3-state Potts model on the sodalite net, with J₁, J₂, J₃, J₄ and J₅

The infinite sodalite net has sites (2,1,0), (1,2,0), (2,0,1), (0,2,1), (1,0,2), (0,1,2), repeated with periods (2,2,2), (2,−2,2) and (−2,2,2), with metric R² = x² + y² + z². Each site has one of 3 colours s, and H = Σ J δ(sᵢ, sⱼ), counting each pair once, with couplings labelled by symmetry class.

class | R² | example | pairs per site
1 | 2 | (2,1,0) to (1,2,0) | 2
2 | 4 | (2,−1,0) to (2,1,0) | 1
3 | 6 | (1,2,0) to (2,0,1) | 4
4 | 8 | (2,1,0) to (0,1,2) | 2
5 | 10 | (−2,1,0) to (1,2,0) | 4

Bound the ground-state energy per site, E₀, for (J₁, J₂, J₃, J₄, J₅) = (−12, −2, 5, −2, −1), (−6, 2, 2, 1, −1), (10, −1, 1, 2, 4) and (−8, 5, 2, 3, 3).

With spatial averages P = ⟨δ(sᵢ, sⱼ)⟩, the energy per site is E = 2J₁P₁ + J₂P₂ + 4J₃P₃ + 2J₄P₄ + 4J₅P₅. An inequality that holds in every state of a small cluster can be averaged over all the cluster's symmetry images. That makes it a linear constraint on these moments in any configuration, periodic or not. Below, a, b, c, … are the values on a cluster's sites, in order, and brackets give the classes of their pairs. Each step adds a constraint that the last optimum violates, and minimizes E again. The steps were picked from a wider search, with the final certificate known.

For (−12, −2, 5, −2, −1), E = −24P₁ − 2P₂ + 20P₃ − 4P₄ − 4P₅. Term by term, E ≥ −34 at the moments (P₁, P₂, P₃, P₄, P₅) = (1, 1, 0, 1, 1).
On the triangle a (2,1,0), b (1,2,0), c (2,0,1) [ab, ac in class 1; bc in 3], weights −1, 1, 1 give ⟨Σ N²⟩ = 3 − 4P₁ + 2P₃ ≥ 1, or L₁ = 1 − 2P₁ + P₃ ≥ 0. Here N is the total weight of the sites of one colour, and 3 integers with a given sum have the least Σ N² when as equal as possible. It was −1 at the last optimum; now linear programming gives E ≥ −22 at (1/2, 1, 0, 1, 1).
On the triangle a (1,−2,0), b (2,1,0), c (1,0,2) [bc in 3; ac in 4; ab in 5], weights −1, 1, 1 give ⟨Σ N²⟩ = 3 + 2P₃ − 2P₄ − 2P₅ ≥ 1, or L₂ = 1 + P₃ − P₄ − P₅ ≥ 0. It was −1; now E ≥ −18 at (1/2, 1, 0, 1, 0).
On a (2,1,0), b (1,2,0), c (2,0,1), d (0,1,2) [ab, ac in 1; bc, bd, cd in 3; ad in 4], weights −1, 1, 1, 1 give ⟨Σ N²⟩ = 4 − 4P₁ + 6P₃ − 2P₄ ≥ 1+1, or L₃ = 1 − 2P₁ + 3P₃ − P₄ ≥ 0. It was −1, but (1/2, 1, 0, 0, 1) still reaches −18.
On (1,−2,0), (2,1,0), (2,0,1) [bc in 1; ac in 3; ab in 5], weights 1, −1, 1 give ⟨Σ N²⟩ = 3 − 2P₁ + 2P₃ − 2P₅ ≥ 1, or L₄ = 1 − P₁ + P₃ − P₅ ≥ 0. It was −1/2; now E ≥ −50/3 at (2/3, 1, 1/3, 2/3, 2/3).
On a (2,1,0), b (1,2,0), c (2,0,1), d (0,2,1), e (1,0,2) [ab, ac, bd, ce in 1; ad, ae, bc, de in 3; be, cd in 4], weights 1, −1, −1, 1, 1 give ⟨Σ N²⟩ = 5 − 8P₁ + 8P₃ − 4P₄ ≥ 1, or L₅ = 1 − 2P₁ + 2P₃ − P₄ ≥ 0. It was −1/3; now E ≥ −16 at (1/2, 1, 0, 0, 1/2).
The certificate is E + 16 = 4L₁ + 4L₄ + 6L₅ + 2(1 − P₂) + 2P₄, in which no term is negative. From above, a search of periodic cells suggests colour 1 at (1,2,0), (3,2,0), (0,2,1), (0,2,3); colour 2 at (1,0,2), (3,0,2), (0,1,2), (0,3,2); otherwise colour 3, with periods (4,0,0), (0,4,0), (0,0,4) (12-site cell). Per cell 12 of 24, 12 of 12, 0 of 48, 0 of 24 and 24 of 48 pairs are alike, which matches the optimum, so E₀ = −16.
Relative to the ordering energy (a uniformly random configuration’s energy minus this one’s), −14/3 + 16 = 34/3, the gap went 159%, 53%, 18%, 18%, 5.9%, 0, and dropping one constraint reopens it to 18% (L₁), 18% (L₄) or 5.9% (L₅). For general couplings the multipliers are −2J₁ − 4J₃ on L₁, −4J₅ on L₄, J₁ + 4J₃ + 2J₅ on L₅, −J₂ on (1 − P₂) and J₁ + 4J₃ + 2J₄ + 2J₅ on P₄. Varying J₅ alone, the proof holds for −2 ≤ J₅ ≤ 0. Below −2 the structure is beaten by colour 1 everywhere, with moments (1, 1, 1, 1, 1).

For (−6, 2, 2, 1, −1), E = −12P₁ + 2P₂ + 8P₃ + 2P₄ − 4P₅. With L₁ to L₅, E ≥ −8 at (1, 0, 1, 0, 1).
On (2,−1,0), (1,2,0), (3,2,0) [bc in 2; ab, ac in 5], weights −1, 1, 1 give ⟨Σ N²⟩ = 3 + 2P₂ − 4P₅ ≥ 1, or L₆ = 1 + P₂ − 2P₅ ≥ 0. It was −1, but (1/2, 0, 0, 0, 1/2) still reaches −8.
On the tetrahedron a (2,−1,0), b (1,2,0), c (3,2,0), d (2,0,1) [ad in 1; bc in 2; bd, cd in 3; ab, ac in 5], weights −1, 1, 1, 1 give ⟨Σ N²⟩ = 4 − 2P₁ + 2P₂ + 4P₃ − 4P₅ ≥ 1+1, or L₇ = 1 − P₁ + P₂ + 2P₃ − 2P₅ ≥ 0. It was −1/2; now E ≥ −22/3 at (2/3, 0, 1/3, 0, 1/2).
On a (2,−1,0), b (2,1,0), c (1,2,0), d (3,2,0), e (2,0,1) [ae, bc, bd, be in 1; ab, cd in 2; ce, de in 3; ac, ad in 5], weights −1, −1, 1, 1, 1 give ⟨Σ N²⟩ = 5 − 8P₁ + 4P₂ + 4P₃ − 4P₅ ≥ 1, or L₈ = 1 − 2P₁ + P₂ + P₃ − P₅ ≥ 0. It was −1/2; now E ≥ −7 at (1/2, 1/2, 0, 0, 1/2).
On a (2,0,−1), b (2,−1,0), c (2,1,0), d (1,2,0), e (3,2,0), f (2,0,1) [ab, ac, bf, cd, ce, cf in 1; af, bc, de in 2; ad, ae, df, ef in 3; bd, be in 5], weights 1, −1, −1, 1, 1, 1 give ⟨Σ N²⟩ = 6 − 12P₁ + 6P₂ + 8P₃ − 4P₅ ≥ 1+1, or L₉ = 2 − 6P₁ + 3P₂ + 4P₃ − 2P₅ ≥ 0. It was −1/2; now E ≥ −20/3 at (2/3, 2/3, 1/3, 0, 2/3).
The certificate is E + 20/3 = (8/3)L₁ + (8/3)L₄ + (2/3)L₉ + 2P₄. Take colour 1 at (2,0,1), (1,0,2), (3,0,2), (0,1,2), (0,3,2), (0,2,3); otherwise colour 2, with periods (4,0,0), (0,4,0), (0,0,4) (12-site cell). Per cell 16 of 24, 8 of 12, 16 of 48, 0 of 24 and 32 of 48 pairs are alike, which matches the optimum, so E₀ = −20/3.
Relative to the ordering energy, −4/3 + 20/3 = 16/3, the gap went 25%, 25%, 13%, 6.3%, 0, and dropping one constraint reopens it to 25% (L₁), 13% (L₄) or 6.3% (L₉). The simpler choice of colour 1 everywhere has moments (1, 1, 1, 1, 1), so the certificate's nonzero terms are L₉ = 1 and P₄ = 1, and it lies (2/3)·1 + 2·1 = 8/3 above the lower bound.

For (10, −1, 1, 2, 4), E = 20P₁ − P₂ + 4P₃ + 4P₄ + 16P₅. With L₁ to L₉, E ≥ −1 at (0, 1, 0, 0, 0).
On the rectangle a (2,1,0), b (2,0,1), c (0,2,1), d (0,1,2) [ab, cd in 1; ac, bd in 3; ad, bc in 4], unit weights give ⟨Σ N²⟩ = 4 + 4P₁ + 4P₃ + 4P₄ ≥ 4+1+1, or L₁₀ = −1 + 2P₁ + 2P₃ + 2P₄ ≥ 0. It was −1; now E ≥ 1 at (0, 1, 0, 1/2, 0).
On the sites of L₅, unit weights give ⟨Σ N²⟩ = 5 + 8P₁ + 8P₃ + 4P₄ ≥ 4+4+1, or L₁₁ = −1 + 2P₁ + 2P₃ + P₄ ≥ 0. It was −1/2, but (0, 1, 1/2, 0, 0) still reaches 1.
On a (2,1,0), b (1,2,0), c (2,0,1), d (0,2,1), e (1,0,2), with [ab] for δ(a, b), add these lines, whose means follow the arrows:
  2([ab] + [ac] + [bd] + [ce]) → 8P₁
  2[bc] + [ad] + [ae] + [de] → 5P₃
  2([be] + [cd]) → 4P₄
Over 3⁵ states the least sum is 3, so L₁₂ = −3 + 8P₁ + 5P₃ + 4P₄ ≥ 0. It was −1/2; now E ≥ 7/5 at (0, 1, 3/5, 0, 0).
On the regular hexagon a (2,1,0), b (1,2,0), c (2,0,1), d (0,2,1), e (1,0,2), f (0,1,2), add:
  2([ab] + [ac] + [bd] + [ce] + [df] + [ef]) → 12P₁
  [ad] + [ae] + [bc] + [bf] + [cf] + [de] → 6P₃
  2([af] + [be] + [cd]) → 6P₄
Over 3⁶ states the least sum is 4, so L₁₃ = −2 + 6P₁ + 3P₃ + 3P₄ ≥ 0. It was −1/5; now E ≥ 5/3 at (0, 1, 1/3, 1/3, 0).
The certificate is E − 5/3 = (4/3)L₁₃ + 12P₁ + (1 − P₂) + 16P₅. Take colour 1 where x + 2y ≡ 0 mod 4; colour 2 for 1, 3; otherwise colour 3 (12-site cell). Per cell 0 of 24, 12 of 12, 16 of 48, 8 of 24 and 0 of 48 pairs are alike, which matches the optimum, so E₀ = 5/3.
Relative to the ordering energy, 43/3 − 5/3 = 38/3, the gap went 21%, 5.3%, 5.3%, 2.1%, 0, and dropping one constraint reopens it to 2.1% (L₁₃). For general couplings the multipliers are 4J₃ − 2J₄ on L₁₁, (4J₄ − 4J₃)/3 on L₁₃, 2J₁ − 4J₄ on P₁, −J₂ on (1 − P₂) and 4J₅ on P₅. Varying J₅ alone, the proof holds for J₅ ≥ 0.

For (−8, 5, 2, 3, 3), E = −16P₁ + 5P₂ + 8P₃ + 6P₄ + 12P₅. With L₁ to L₁₃, E ≥ −8 at (1, 0, 1, 0, 0).
On a (2,0,−1), b (2,1,0), c (1,2,0), d (3,2,0), e (2,0,1) [ab, bc, bd, be in 1; ae, cd in 2; ac, ad, ce, de in 3], weights 1, −2, 1, 1, 1 give ⟨Σ N²⟩ = 8 − 16P₁ + 4P₂ + 8P₃ ≥ 1+1, or L₁₄ = 3 − 8P₁ + 2P₂ + 4P₃ ≥ 0. It was −1; now E ≥ −6 at (7/8, 0, 1, 0, 0).
On the tetrahedron a (0,1,−2), b (3,2,0), c (2,0,1), d (0,2,1) [bc in 3; cd in 4; ad, bd in 5; ab, ac in a further class 7, with R² = 14], unit weights give ⟨Σ N²⟩ = 4 + 2P₃ + 2P₄ + 4P₅ + 4P₇ ≥ 4+1+1, or −1 + P₃ + P₄ + 2P₅ + 2P₇ ≥ 0. On a (2,−1,0), b (1,2,0), c (2,0,1), d (0,2,1), e (1,0,2) [ac, bd, ce in 1; ae, bc, de in 3; be, cd in 4; ab in 5; ad in 7], weights 1, 1, −1, −1, 1 give ⟨Σ N²⟩ = 5 − 6P₁ − 2P₃ + 4P₄ + 2P₅ − 2P₇ ≥ 1, or 2 − 3P₁ − P₃ + 2P₄ + P₅ − P₇ ≥ 0. Adding these two with weights 1 and 2 cancels P₇ and leaves L₁₅ = 3 − 6P₁ − P₃ + 5P₄ + 4P₅ ≥ 0. It was −13/4; now E ≥ −107/18 at (17/36, 1/18, 1/6, 0, 0).
On the tetrahedron a (0,1,−2), b (3,2,0), c (2,0,1), d (0,2,1) [bc in 3; cd in 4; ad, bd in 5; ab, ac in 7], unit weights give ⟨Σ N²⟩ = 4 + 2P₃ + 2P₄ + 4P₅ + 4P₇ ≥ 4+1+1, or −1 + P₃ + P₄ + 2P₅ + 2P₇ ≥ 0. On a (2,0,−1), b (0,2,−1), c (3,2,0), d (2,0,1), e (0,2,1) [ad, be in 2; ac, cd in 3; ab, de in 4; bc, ce in 5; ae, bd in a further class 6, with R² = 12], unit weights give ⟨Σ N²⟩ = 5 + 4P₂ + 4P₃ + 4P₄ + 4P₅ + 4P₆ ≥ 4+4+1, or −1 + P₂ + P₃ + P₄ + P₅ + P₆ ≥ 0. On a (2,−1,0), b (1,2,0), c (2,0,1), d (0,2,1), e (−1,0,2) [ac, bd in 1; bc, de in 3; cd in 4; ab, ce in 5; be in 6; ad, ae in 7], weights −1, −1, 1, 1, 1 give ⟨Σ N²⟩ = 5 − 4P₁ + 2P₄ + 4P₅ − 2P₆ − 4P₇ ≥ 1, or 2 − 2P₁ + P₄ + 2P₅ − P₆ − 2P₇ ≥ 0. Adding these three cancels P₆ and P₇ and leaves L₁₆ = −2P₁ + P₂ + 2P₃ + 3P₄ + 5P₅ ≥ 0. It was −5/9; now E ≥ −177/34 at (75/136, 0, 6/17, 9/68, 0).
On the tetrahedron a (2,0,−1), b (−1,2,0), c (2,3,0), d (2,0,1) [ad in 2; ac, bc, cd in 5; ab, bd in 7], unit weights give ⟨Σ N²⟩ = 4 + 2P₂ + 6P₅ + 4P₇ ≥ 4+1+1, or −1 + P₂ + 3P₅ + 2P₇ ≥ 0. On a (2,0,−1), b (0,2,−1), c (3,2,0), d (2,0,1), e (0,2,1) [ad, be in 2; ac, cd in 3; ab, de in 4; bc, ce in 5; ae, bd in 6], unit weights give ⟨Σ N²⟩ = 5 + 4P₂ + 4P₃ + 4P₄ + 4P₅ + 4P₆ ≥ 4+4+1, or −1 + P₂ + P₃ + P₄ + P₅ + P₆ ≥ 0. On a (2,−1,0), b (1,2,0), c (2,0,1), d (0,2,1), e (−1,0,2) [ac, bd in 1; bc, de in 3; cd in 4; ab, ce in 5; be in 6; ad, ae in 7], weights −1, −1, 1, 1, 1 give ⟨Σ N²⟩ = 5 − 4P₁ + 2P₄ + 4P₅ − 2P₆ − 4P₇ ≥ 1, or 2 − 2P₁ + P₄ + 2P₅ − P₆ − 2P₇ ≥ 0. Adding these three cancels P₆ and P₇ and leaves L₁₇ = −2P₁ + 2P₂ + P₃ + 2P₄ + 6P₅ ≥ 0. It was −33/68; now E ≥ −69/14 at (111/196, 33/98, 3/14, 6/49, 0).
On a cluster of 11 sites, optimized weights (not listed), checked on all 3¹¹ states, give L₁₈ = 22 − 62P₁ + 13P₂ + 36P₃ + 10P₅ ≥ 0. It was −50/49; now E ≥ −511/106 at (341/636, 21/106, 71/318, 2/53, 10/159).
The certificate is E + 511/106 = (261/530)L₁₄ + (18/53)L₁₅ + (44/53)L₁₆ + (48/53)L₁₇ + (28/265)L₁₈. Take colour 1 at (0,2,−3), (0,3,−2), (0,−2,−1), (2,0,−1), (1,−2,0), (2,−1,0), (−2,5,0), (2,5,0), (−1,6,0), (3,6,0), (0,2,1), (2,4,1), (3,−4,2), (−1,0,2), (0,1,2), (0,3,2), (1,4,2), (2,−4,3), (0,2,3), (1,−2,4), (2,−1,4), (2,0,5), (1,0,6), (0,1,6); colour 2 at (0,−1,−2), (−1,0,−2), (1,4,−2), (0,5,−2), (−2,0,−1), (0,6,−1), (−2,1,0), (2,1,0), (−3,2,0), (−1,2,0), (3,2,0), (−2,3,0), (1,6,0), (2,7,0), (0,−2,1), (2,0,1), (−2,4,1), (0,−3,2), (0,−1,2), (1,0,2), (0,−2,3), (0,2,5), (3,0,6), (2,0,7); otherwise colour 3, with periods (4,0,−4), (4,4,4), (4,−8,4) (72-site cell). Per cell 78 of 144, 12 of 72, 72 of 288, 24 of 144 and 24 of 288 pairs are alike, and the moments are (13/24, 1/6, 1/4, 1/6, 1/12), so −511/106 ≤ E₀ ≤ −23/6. The gap, (18/53)·(2/3) + (44/53)·(1/2) + (48/53)·(1/3) + (28/265)·(5/12) = 157/159, comes from L₁₅ = 2/3, L₁₆ = 1/2, L₁₇ = 1/3 and L₁₈ = 5/12. The search did not close it.
Relative to the ordering energy, 5 + 23/6 = 53/6, the gap went 47%, 25%, 24%, 16%, 12%, 11%, and dropping one constraint widens it to 19% (L₁₅), 13% (L₁₆), 16% (L₁₇) or 12% (L₁₈). Dropping another loses only 0.24% (L₁₄) of that energy. The simpler choice of colour 1 where 5x + 6y + z ≡ 0, 1, 7, 13, 19, 20 mod 24; colour 2 for 3, 4, 8, 9, 15, 21; otherwise colour 3 (36-site cell) has moments (1/2, 0, 1/3, 0, 1/6), so the certificate's nonzero terms are L₁₄ = 1/3, L₁₅ = 1/3, L₁₆ = 1/2, L₁₇ = 1/3 and L₁₈ = 14/3, and it lies (261/530)·(1/3) + (18/53)·(1/3) + (44/53)·(1/2) + (48/53)·(1/3) + (28/265)·(14/3) = 473/318 above the lower bound.

The searches whose results were kept took 2 s.